Bound states of a waveguide junction with four leads

· ← A → · · ·
· · B · · · ·
· ← C · D E F
· · G H I · ·
· J K L M N O
← P · Q · R ·

The lettered columns are 1, 2, 2, 2, 2 and 2 wide, and the rows, from the top, 2, 2, 1, 2, 1 and 1 high. Each arrow continues its row or column to infinity. With hard walls, bound the eigenvalues λₙ of −∇² below the continuum.

Bounds are rounded outwards (lower ones down, upper ones up). Gaps and binding energies come from the printed numbers.

The leads are 1 and 2 wide, so the continuum's edge is π²/4 = 2.467401. Hersch's method gives each shared border its own number p, and adds p∫ψ² over that border to the energy on one side and −p∫ψ² on the other, which changes nothing in total. Each piece then separates into intervals with these Robin coefficients at their ends (∞ at walls), and λ₁ is at least the lowest piece's level. The table gives each interval's two coefficients and its ground state, with rounded constants and coordinates measured within the piece, and adds up the exact levels, each rounded down.

piece | x ends: ground state | y ends: ground state | level ≥
A | (1.2, 1.2): cos(0.918x − 0.92) | (−0.36, ∞): sin(0.446(2−y)) | 0.842 + 0.198 = 1.040
B | (∞, ∞): sin(πx/2) | (−1.18, 0.36): cosh(1.19(2−y) + 0.31) | 2.467 − 1.419 = 1.048
C | (2.97, ∞): sin(1.36(2−x)) | (−0.94, 1.18): sinh(0.899(1−y) + 1.0) | 1.840 − 0.808 = 1.032
D | (∞, 2.97): sin(1.36x) | (−1.25, ∞): sinh(0.888(1−y)) | 1.840 − 0.789 = 1.051
E | (−2.97, 2.97): exp(−2.97x) | (∞, ∞): sin(πy) | −8.821 + 9.869 = 1.048
F | (−2.97, ∞): sinh(2.97(2−x)) | (∞, ∞): sin(πy) | −8.821 + 9.869 = 1.048
G | (∞, −0.1): sin(0.716x) | (0.42, 0.94): cos(0.722y − 0.53) | 0.512 + 0.520 = 1.032
H | (0.1, 0.15): cos(0.346x − 0.28) | (0.34, ∞): sin(0.956(2−y)) | 0.119 + 0.914 = 1.033
I | (−0.15, ∞): sin(0.676(2−x)) | (0.41, 1.25): sin(0.760(2−y) + 0.55) | 0.457 + 0.577 = 1.034
J | (∞, −2.17): sinh(2.11x) | (2.28, ∞): sin(2.34(1−y)) | −4.439 + 5.487 = 1.048
K | (2.17, −0.75): sinh(0.706x + 0.34) | (∞, −0.42): sin(1.25y) | −0.499 + 1.551 = 1.052
L | (0.75, 0.77): cos(0.775x − 0.77) | (1.43, −0.34): sin(0.663y + 0.43) | 0.601 + 0.439 = 1.040
M | (−0.77, 1.9): sinh(0.735(2−x) + 0.41) | (∞, −0.41): sin(1.26y) | −0.540 + 1.575 = 1.035
N | (−1.9, 2.97): sinh(1.90(2−x) + 0.76) | (1.43, ∞): sin(2.16(1−y)) | −3.609 + 4.649 = 1.040
O | (−2.97, ∞): sinh(2.97(2−x)) | (∞, ∞): sin(πy) | −8.821 + 9.869 = 1.048
P | (2.97, ∞): sin(2.45(1−x)) | (∞, −2.28): sinh(2.23y) | 6.010 − 4.963 = 1.047
Q | (∞, ∞): sin(πx/2) | (∞, −1.43): sinh(1.19y) | 2.467 − 1.407 = 1.060
R | (∞, ∞): sin(πx/2) | (∞, −1.43): sinh(1.19y) | 2.467 − 1.407 = 1.060

The leads at C and P, with p = −2.97, have π² − 2.97² ≥ 1.048 and the leads at A, with p = −1.2, have π²/4 − 1.2² ≥ 1.027. So λ₁ ≥ 1.027.

Cutting off a lead 1.5 widths down with a Robin wall of coefficient κ leaves a tail that costs at least its threshold minus κ². So λₙ is at least the smaller of that and the cut region's n-th level, which finite elements bound by Lehmann–Goerisch. The same functions, with tails that decay at the rate κ, give upper bounds. Binding is the edge minus the upper bound.

n | widest lead's κ | lower | upper | binding/edge | gap/binding
1 | 1.155 | 1.13218 | 1.13220 | 54.1% | 0.0015%
2 | 0.7723 | 1.87064 | 1.87067 | 24.2% | 0.0050%
3 | 0.6905 | 1.99035 | 1.99040 | 19.3% | 0.010%

Neumann cuts at the arrows' tails (Robin ones in narrower leads) leave level 4 at or above 2.621, so exactly three levels lie below the edge. The maps give the trial probabilities in percent (uncertified), with the sign of ψ, or ± where both signs matter.

n = 1, with under 1% in the leads:
 · <1  ·  ·  ·  ·
 · <1  ·  ·  ·  ·
 ·  1  · <1 <1 <1
 · 16 42 15  ·  ·
<1  4 17  4 <1 <1
<1  ·  1  · <1  ·

n = 2, with 1% in the leads:
  ·  +3   ·   ·   ·   ·
  ·  +3   ·   ·   ·   ·
  ·  +5   ·  −1  <1  <1
  · +33 ±11 −30   ·   ·
 <1  +5  ±3  −5  <1  <1
 <1   ·  <1   ·  <1   ·

n = 3, with 22% in the leads:
  · +57   ·   ·   ·   ·
  · +15   ·   ·   ·   ·
  ·  <1   ·  <1  <1  <1
  ·  −2  ±1  +3   ·   ·
 <1  <1  <1  <1  <1  <1
 <1   ·  <1   ·  <1   ·